The curvature of the energy in N for hard-core bosons on a graph of six sites and eight bonds

The bonds ⟨ij⟩ are 1–2, 2–3, 2–4, 2–5, 3–4, 3–5, 4–5, 5–6. N bosons, at most one to a site, have H = Σ [V nᵢnⱼ − t(bᵢ†bⱼ + bⱼ†bᵢ)]. With E(N) the lowest eigenvalue, is G = E(N + 1) + E(N − 1) − 2E(N) positive?
  (a) N = 2; t = 1; V = 3
  (b) N = 2; t = 1; V = 2

Bounds are rounded outwards (lower ones down, upper ones up). Percentages come from the rounded numbers as printed.

(a) Take N = 1. No off-diagonal element is positive, so by Perron–Frobenius some ground state is nonnegative and has every symmetry. Up to the site permutations (3 4) and (1 6)(2 5), the amplitudes (with their weights) are ψ₁ on 100000 (2), ψ₂ on 010000 (2), ψ₃ on 001000 (2). The weight w counts the configurations that share an amplitude. H is symmetric for the squared norm Σ wψ², and ⟨H⟩ = Σ wψ(Hψ)/Σ wψ². On the amplitudes, H acts as
  (Hψ)₁ = −ψ₂
  (Hψ)₂ = −ψ₁ − ψ₂ − 2ψ₃
  (Hψ)₃ = −2ψ₂ − ψ₃
For any positive ψ, the lowest level is a weighted average of the entry-by-entry ratios Hψ/ψ, as the overlap of ψ with that nonnegative ground state shows. So the least ratio is a lower bound (Barta), while ⟨H⟩ is an upper bound. ψ = (12, 38, 35) gives Hψ = (−38, −120, −111), with ratios of about −3.17, −3.16, −3.17. The least gives E(1) ≥ −111/35 ≥ −3.1715, and ⟨H⟩ = (−912 − 9120 − 7770)/(288 + 2888 + 2450) = −8901/2813 ≤ −3.1642.

Take N = 2. The amplitudes (with their weights) are ψ₁ on 110000 (2), ψ₂ on 101000 (4), ψ₃ on 100010 (2), ψ₄ on 100001 (1), ψ₅ on 011000 (4), ψ₆ on 010010 (1), ψ₇ on 001100 (1). Now
  (Hψ)₁ = 3ψ₁ − 2ψ₂ − ψ₃
  (Hψ)₂ = −ψ₁ − ψ₂ − ψ₃ − ψ₅
  (Hψ)₃ = −ψ₁ − 2ψ₂ − ψ₄ − ψ₆
  (Hψ)₄ = −2ψ₃
  (Hψ)₅ = −ψ₂ + ψ₅ − ψ₆ − ψ₇
  (Hψ)₆ = −2ψ₃ − 4ψ₅ + 3ψ₆
  (Hψ)₇ = −4ψ₅ + 3ψ₇
ψ = (13, 25, 31, 20, 12, 18, 8) gives Hψ = (−42, −81, −101, −62, −39, −56, −24), with ratios of about −3.23, −3.24, −3.26, −3.1, −3.25, −3.11, −3. The least gives E(2) ≥ −101/31 ≥ −3.2581, and ⟨H⟩ = (−1092 − 8100 − 6262 − 1240 − 1872 − 1008 − 192)/(338 + 2500 + 1922 + 400 + 576 + 324 + 64) = −9883/3062 ≤ −3.2276.

Take N = 3. The amplitudes (with their weights) are ψ₁ on 111000 (4), ψ₂ on 110010 (2), ψ₃ on 110001 (2), ψ₄ on 101100 (2), ψ₅ on 101010 (4), ψ₆ on 101001 (2), ψ₇ on 011100 (2), ψ₈ on 011010 (2). Now
  (Hψ)₁ = 5ψ₁ − ψ₂ − ψ₄ − ψ₅
  (Hψ)₂ = −2ψ₁ + 6ψ₂ − ψ₃ − 2ψ₅
  (Hψ)₃ = −ψ₂ + 2ψ₃ − 2ψ₆
  (Hψ)₄ = −2ψ₁ + 3ψ₄ − 2ψ₅ − ψ₇
  (Hψ)₅ = −ψ₁ − ψ₂ − ψ₄ + 2ψ₅ − ψ₆ − ψ₈
  (Hψ)₆ = −2ψ₃ − 2ψ₅ − ψ₆
  (Hψ)₇ = −ψ₄ + 8ψ₇ − 2ψ₈
  (Hψ)₈ = −2ψ₅ − 2ψ₇ + 8ψ₈
ψ = (3, 5, 15, 6, 11, 32, 2, 3) gives Hψ = (−7, −13, −39, −12, −27, −84, 4, −2), with ratios of about −2.33, −2.6, −2.6, −2, −2.45, −2.625, 2, −0.67. The least gives E(3) ≥ −21/8 = −2.625, and ⟨H⟩ = (−84 − 130 − 1170 − 144 − 1188 − 5376 + 16 − 12)/(36 + 50 + 450 + 72 + 484 + 2048 + 8 + 18) = −4044/1583 ≤ −2.5546.

Hence G ≥ −2.625 − 3.1715 − 2·(−3.2276) = 0.6587 and G ≤ −2.5546 − 3.1642 − 2·(−3.2581) = 0.7974, a range of 19% of the uncertified numerical value 0.723. So G > 0, and at any chemical potential μ strictly between −0.0561 and 0.6026, E − μN is lower at N = 2 than at 1 or 3.

(b) Take N = 1. Up to the site permutations (3 4) and (1 6)(2 5), the amplitudes (with their weights) are ψ₁ on 100000 (2), ψ₂ on 010000 (2), ψ₃ on 001000 (2). Now
  (Hψ)₁ = −ψ₂
  (Hψ)₂ = −ψ₁ − ψ₂ − 2ψ₃
  (Hψ)₃ = −2ψ₂ − ψ₃
ψ = (12, 38, 35) gives Hψ = (−38, −120, −111), with ratios of about −3.17, −3.16, −3.17. The least gives E(1) ≥ −111/35 ≥ −3.1715, and ⟨H⟩ = (−912 − 9120 − 7770)/(288 + 2888 + 2450) = −8901/2813 ≤ −3.1642.

Take N = 2. The amplitudes (with their weights) are ψ₁ on 110000 (2), ψ₂ on 101000 (4), ψ₃ on 100010 (2), ψ₄ on 100001 (1), ψ₅ on 011000 (4), ψ₆ on 010010 (1), ψ₇ on 001100 (1). Now
  (Hψ)₁ = 2ψ₁ − 2ψ₂ − ψ₃
  (Hψ)₂ = −ψ₁ − ψ₂ − ψ₃ − ψ₅
  (Hψ)₃ = −ψ₁ − 2ψ₂ − ψ₄ − ψ₆
  (Hψ)₄ = −2ψ₃
  (Hψ)₅ = −ψ₂ − ψ₆ − ψ₇
  (Hψ)₆ = −2ψ₃ − 4ψ₅ + 2ψ₆
  (Hψ)₇ = −4ψ₅ + 2ψ₇
ψ = (17, 29, 35, 20, 21, 28, 16) gives Hψ = (−59, −102, −123, −70, −73, −98, −52), with ratios of about −3.47, −3.52, −3.51, −3.5, −3.48, −3.5, −3.25. The least gives E(2) ≥ −102/29 ≥ −3.5173, and ⟨H⟩ = (−2006 − 11832 − 8610 − 1400 − 6132 − 2744 − 832)/(578 + 3364 + 2450 + 400 + 1764 + 784 + 256) = −8389/2399 ≤ −3.4968.

Take N = 3. The amplitudes (with their weights) are ψ₁ on 111000 (4), ψ₂ on 110010 (2), ψ₃ on 110001 (2), ψ₄ on 101100 (2), ψ₅ on 101010 (4), ψ₆ on 101001 (2), ψ₇ on 011100 (2), ψ₈ on 011010 (2). Now
  (Hψ)₁ = 3ψ₁ − ψ₂ − ψ₄ − ψ₅
  (Hψ)₂ = −2ψ₁ + 4ψ₂ − ψ₃ − 2ψ₅
  (Hψ)₃ = −ψ₂ + ψ₃ − 2ψ₆
  (Hψ)₄ = −2ψ₁ + 2ψ₄ − 2ψ₅ − ψ₇
  (Hψ)₅ = −ψ₁ − ψ₂ − ψ₄ + ψ₅ − ψ₆ − ψ₈
  (Hψ)₆ = −2ψ₃ − 2ψ₅ − ψ₆
  (Hψ)₇ = −ψ₄ + 5ψ₇ − 2ψ₈
  (Hψ)₈ = −2ψ₅ − 2ψ₇ + 5ψ₈
ψ = (6, 9, 19, 10, 16, 34, 3, 5) gives Hψ = (−17, −27, −58, −27, −48, −104, −5, −13), with ratios of about −2.83, −3, −3.05, −2.7, −3, −3.06, −1.67, −2.6. The least gives E(3) ≥ −52/17 ≥ −3.0589, and ⟨H⟩ = (−408 − 486 − 2204 − 540 − 3072 − 7072 − 30 − 130)/(144 + 162 + 722 + 200 + 1024 + 2312 + 18 + 50) = −6971/2316 ≤ −3.0099.

Hence G ≥ −3.0589 − 3.1715 − 2·(−3.4968) = 0.7632 and G ≤ −3.0099 − 3.1642 − 2·(−3.5173) = 0.8605, a range of 12% of the numerical value 0.816. So G > 0, and at any chemical potential μ strictly between −0.3253 and 0.4379, E − μN is lower at N = 2 than at 1 or 3.